Two-sided bounds on the π ionization energies of nicotinic acid

Nicotinic acid, C₆H₅NO₂, has the SMILES OC(=O)c1cccnc1, whose order numbers its heavy atoms. It is held planar, with these (y, z) in Å: O1 (−0.97, −2.53), C2 (0.26, −1.95), O3 (1.28, −2.60), C4 (0.19, −0.46), C5 (−1.01, 0.25), C6 (−0.96, 1.64), C7 (0.29, 2.26), N8 (1.46, 1.59), C9 (1.39, 0.26), H on O1 (−0.81, −3.49). The other hydrogens lie on the outer bisectors, with C–H = 1.09 Å. Ĥ is the Coulomb Hamiltonian of 8 of its 10 valence π electrons (56 electrons in all are frozen) in 8 orbitals: π₂² π₃² π₄² π₅² of Hartree–Fock (RHF) in 6-31G, and the 4 virtual π combinations closest to the STO-3G space. Its rounded integrals define a finite-basis problem, not the continuum one. Energies are in eV, with totals counted from E(RHF) = −434.116 Eh. The Fock levels are π₂ −15.21 (24% on N8), π₃ −13.55 (47% on O3), π₄ −10.93 (33% on C5), π₅ −10.10 (29% on C6), π₆ 3.63 (23% on C7), π₇ 5.18 (33% on C9), π₈ 7.36 (34% on C2) and π₉ 11.74 (22% on C4). Percentages are uncertified weights of orbitals on atoms and, below, of vectors in excitations i → a of the RHF determinant (only the largest are listed).

ψ is the lowest of 1764 ¹A′ states (in Cs). Bound the vertical ionization energies I₁ ≤ I₂ ≤ …, counted within each symmetry, to ²A″ states of C₆H₅NO₂⁺ in the same orbitals, with trial spaces of up to n + 1 holes and n particles (1h, 2h1p, …) and sharp floors under higher levels. Bounds are rounded outwards. Widths are taken from the printed bounds; other table entries, intermediate steps and diagnostics use unrounded values.

As exceptions, the intervals for I + ε and comparisons between bounds come from the printed numbers. In the tables, the Ritz value θ₁ is an upper bound, and so is rounded up.

A converged Temple bound fixes ψ's energy at −2.3285. Counted from there, Ritz values θ_j are upper bounds on I_j. Let W be the Gram matrix of their residuals, with W₁₁ = σ₁². Let β_m be level m + 1, rounded down after an untimed diagonalization and proved by a Cholesky factorization, so that I_(m+1) ≥ β_m. If θ_m < β_m, the eigenvalues of the m×m matrix θ_j δ_jk − W_jk/√((β_m − θ_j)(β_m − θ_k)) are lower bounds on I₁ to I_m (Lehmann; Temple for m = 1).

²A″ has 2352 states, beginning with 88% π₅ hole, 87% π₄ hole, 76% π₃ hole and 67% π₂ hole, and β₁ = 10.78, β₂ = 12.96 and β₃ = 13.82. The bare π₅ hole has θ = 10.099 + 2.328, and 23% of its variance is from 2h1p terms; its largest part is 8.2% π₄² π₅ → π₇². At 3h2p, θ₁ = 10.265, θ₂ = 10.939, W₁₁ = 5.205, W₂₂ = 5.759 and |W₁₂| = 0.1107. Temple gives I₁ ≥ 10.265 − 5.205/(10.78 − 10.265) ≈ 0.15. For m = 2 the diagonal is 10.265 − 5.205/2.695 = 8.33 and 10.939 − 5.759/2.021 = 8.09, and the coupling 0.1107/√(2.695×2.021) = 0.0474, so I₁ ≥ 8.08 and I₂ ≥ 8.34.
space | size | ms | θ₁ | σ₁ | I₁ ≥ (m = 1) | I₁ ≥ (m = 2) | I₁ ≥ (m = 3) | I₂ without β₁ | I₃ without β₂
1h | 4 | 15 | 12.43 | 6.78 | – | – | – | ≤ 13.26 | ≤ 15.88
2h1p | 68 | 15 | 11.67 | 5.98 | – | −38.98 | – | [−16.00, 12.29] | ≤ 14.77
3h2p | 412 | 28 | 10.27 | 2.28 | 0.15 | 8.08 | −0.91 | [8.79, 10.94] | [8.94, 13.24]
4h3p | 1176 | 230 | 10.19 | 1.55 | 6.16 | 9.31 | 9.04 | [9.72, 10.84] | [10.04, 13.04]
5h4p | 1940 | 1100 | 10.133 | 0.342 | 9.952 | 10.091 | 10.100 | [10.741, 10.788] | [12.68, 12.97]
6h5p | 2284 | 1700 | 10.1310 | 0.168 | 10.0872 | 10.1209 | 10.1232 | [10.7760, 10.7858] | [12.911, 12.961]
At 6h5p, m = 3 is 5.6 times as tight as Temple.

The best bounds, including those from β, compare with Koopmans' theorem (ε is the Fock level, as rounded) as follows, for the distinct tabulated levels enclosed to within 2 eV:
state | largest part | I | width/I | Koopmans' −ε | I + ε
1 ²A″ | 88% π₅ hole | [10.1232, 10.1310] | 0.077% | 10.10 | [0.0232, 0.0310]
2 ²A″ | 87% π₄ hole | [10.78, 10.7858] | 0.054% | 10.93 | [−0.1500, −0.1442]
3 ²A″ | 76% π₃ hole | [12.96, 12.961] | 0.0077% | 13.55 | [−0.590, −0.589]